Rydberg blockade on a 24-site patch of the honeycomb lattice, at detuning Δ = 2

24 atoms sit on a triangular grid of spacing 1 (dots are empty):
   1   2   .   3   4
 .   .   5   6   .   .
   7   8   .   9  10
11   .  12  13   .  14
  15  16   .  17  18
 .   .  19  20   .   .
  21  22   .  23  24
A radius of 1.3 blockades 27 pairs. No such pair may be doubly excited. In units of half the Rabi frequency, H = −Σ σˣᵢ − Δk on the allowed configurations, where k counts excited atoms and Δ = 2. Bound the lowest energy E₀.

Bounds, including those on Hψ/ψ, ⟨k⟩ and the cliques' levels, are rounded outwards (lower ones down, upper ones up) unless marked ≈. Widths come from the printed bounds.

Keeping the blockade only inside the cliques {1,2}, {3,4}, {5,6}, {7,11}, {8,12}, {9,13}, {10,14}, {15,16}, {17,18}, {19,20}, {21,22}, {23,24} enlarges the space, which can only lower the energy. Each clique is then a superatom whose drive grows as √size, with lowest level −(2 + √(4 + 4×2))/2 > −2.733, so E₀ ≥ −12×2.733 = −32.796.

Off-diagonal elements are ≤ 0, so E₀ ≥ min Hψ/ψ for any ψ > 0 (Barta). The N(k) configurations with k excitations leave at most F(k) atoms free to be excited. Take ψ = 1.36ᵏ. Then Hψ/ψ (last column) is lowest for an excited set that leaves the most free:
k | N | such a set | its free atoms | F | −k/1.36 − 2k − 1.36F ≥
0 | 1 | {} | {1…24} | 24 | −32.64
1 | 24 | {1} | {3…24} | 22 | −32.66
2 | 249 | {1,4} | {5…24} | 20 | −32.68
3 | 1470 | {1,4,21} | {5…20,23,24} | 18 | −32.69
4 | 5466 | {1,4,21,24} | {5…20} | 16 | −32.71
5 | 13,372 | {1,3,5,7,15} | {9,10,12,13,14,17…24} | 13 | −31.36
6 | 21,811 | {1,3,5,7,12,15} | {9,10,14,17…24} | 11 | −31.38
7 | 23,516 | {1,3,5,7,9,12,15} | {14,17…24} | 9 | −31.39
8 | 16,278 | {1,3,5,7,9,12,14,15} | {17,19…24} | 7 | −31.41
9 | 6870 | {1,3,5,7,9,12,14,15,17} | {19,21,22,23,24} | 5 | −31.42
10 | 1634 | {1,5,7,9,12,14,15,17,19,21} | {3,4,23,24} | 4 | −32.8
11 | 192 | {1,3,5,7,9,12,14,15,17,19,21} | {23,24} | 2 | −32.81
12 | 8 | {1,3,5,7,9,12,14,15,17,19,21,23} | {} | 0 | −32.83
So this ψ gives E₀ ≥ −32.83. From above, ψ = 2.1ᵏ weights the rows by N×4.41ᵏ, mostly k = 6 (1.1%), k = 7 (5.1%), k = 8 (15.6%), k = 9 (29.0%), k = 10 (30.4%), k = 11 (15.8%) and k = 12 (2.9%). The unrounded weights give ⟨k⟩ ≥ 9.4095, so E₀ ≤ −(2 + 2/2.1)⟨k⟩ ≤ −27.78.

Now let ψ be any function of k. Barta gives E₀ ≥ −32.15 if every ratio r(k) = ψ(k+1)/ψ(k) has F(k)r(k) ≤ 32.15 − 2k − k/r(k−1). Rounding each down:
  r(0) = 32.15/24 → 1.3395
  r(1) = (32.15 − 2 − 1/1.3395)/22 → 1.3365
  r(2) = (32.15 − 4 − 2/1.3365)/20 → 1.3326
  r(3) = (32.15 − 6 − 3/1.3326)/18 → 1.3277
  r(4) = (32.15 − 8 − 4/1.3277)/16 → 1.321
  r(5) = (32.15 − 10 − 5/1.321)/13 → 1.4126
  r(6) = (32.15 − 12 − 6/1.4126)/11 → 1.4456
  r(7) = (32.15 − 14 − 7/1.4456)/9 → 1.4786
  r(8) = (32.15 − 16 − 8/1.4786)/7 → 1.5342
  r(9) = (32.15 − 18 − 9/1.5342)/5 → 1.6567
  r(10) = (32.15 − 20 − 10/1.6567)/4 → 1.5284
  r(11) = (32.15 − 22 − 11/1.5284)/2 → 1.4764
and finally 32.15 − 24 − 12/1.4764 ≈ 0.022 ≥ 0. This is a tridiagonal eigenproblem with squared off-diagonals (k+1)F(k) = 24, 44, 60, 72, 80, 78, 77, 72, 63, 50, 44, 24. Rayleigh's upper bound replaces F(k) by its mean (k+1)N(k+1)/N(k), giving 24, 2²×249/24 ≈ 41.5, 3²×1470/249 ≈ 53.1, 4²×5466/1470 ≈ 59.5, 5²×13372/5466 ≈ 61.2, 6²×21811/13372 ≈ 58.7, 7²×23516/21811 ≈ 52.8, 8²×16278/23516 ≈ 44.3, 9²×6870/16278 ≈ 34.2, 10²×1634/6870 ≈ 23.8, 11²×192/1634 ≈ 14.2, 12²×8/192 ≈ 6.00.

Barta's and Rayleigh's bounds, each optimized separately, with parameters counted after symmetry and widths relative to the 5.6615 that driving provably gains below −24:
  ψ(k), from the two tridiagonal eigenvalues (12 parameters): [−32.1479, −27.8947], 75%
  a factor per excited atom (7 parameters, 0.3 s): [−32.7847, −28.3623], 78%
  × a function of k (18 parameters, 1 s): [−31.9647, −28.3804], 63%
  × a factor per free atom (24 parameters, 2 s): [−30.1872, −29.2816], 16%
  × pair factors at distance 2 in the blockade graph (32 parameters, 2 s): [−30.0783, −29.2955], 14%
  eigenvector (all 90,891 configurations, 0.5 s): [−29.6616, −29.6615]

With 32 parameters, the ψ found by minimizing ⟨H⟩ has min Hψ/ψ ≈ −46.49, while Barta's best ψ has ⟨H⟩ ≈ −28.73.

Elsewhere ψ(k) gives [−5.40, −5.13] at Δ = −4, [−16.45, −14.22] at Δ = 0 and [−241.20, −240.30] at Δ = 20. For large Δ the ends approach −12Δ − 24/Δ and −12Δ − 6.00/Δ.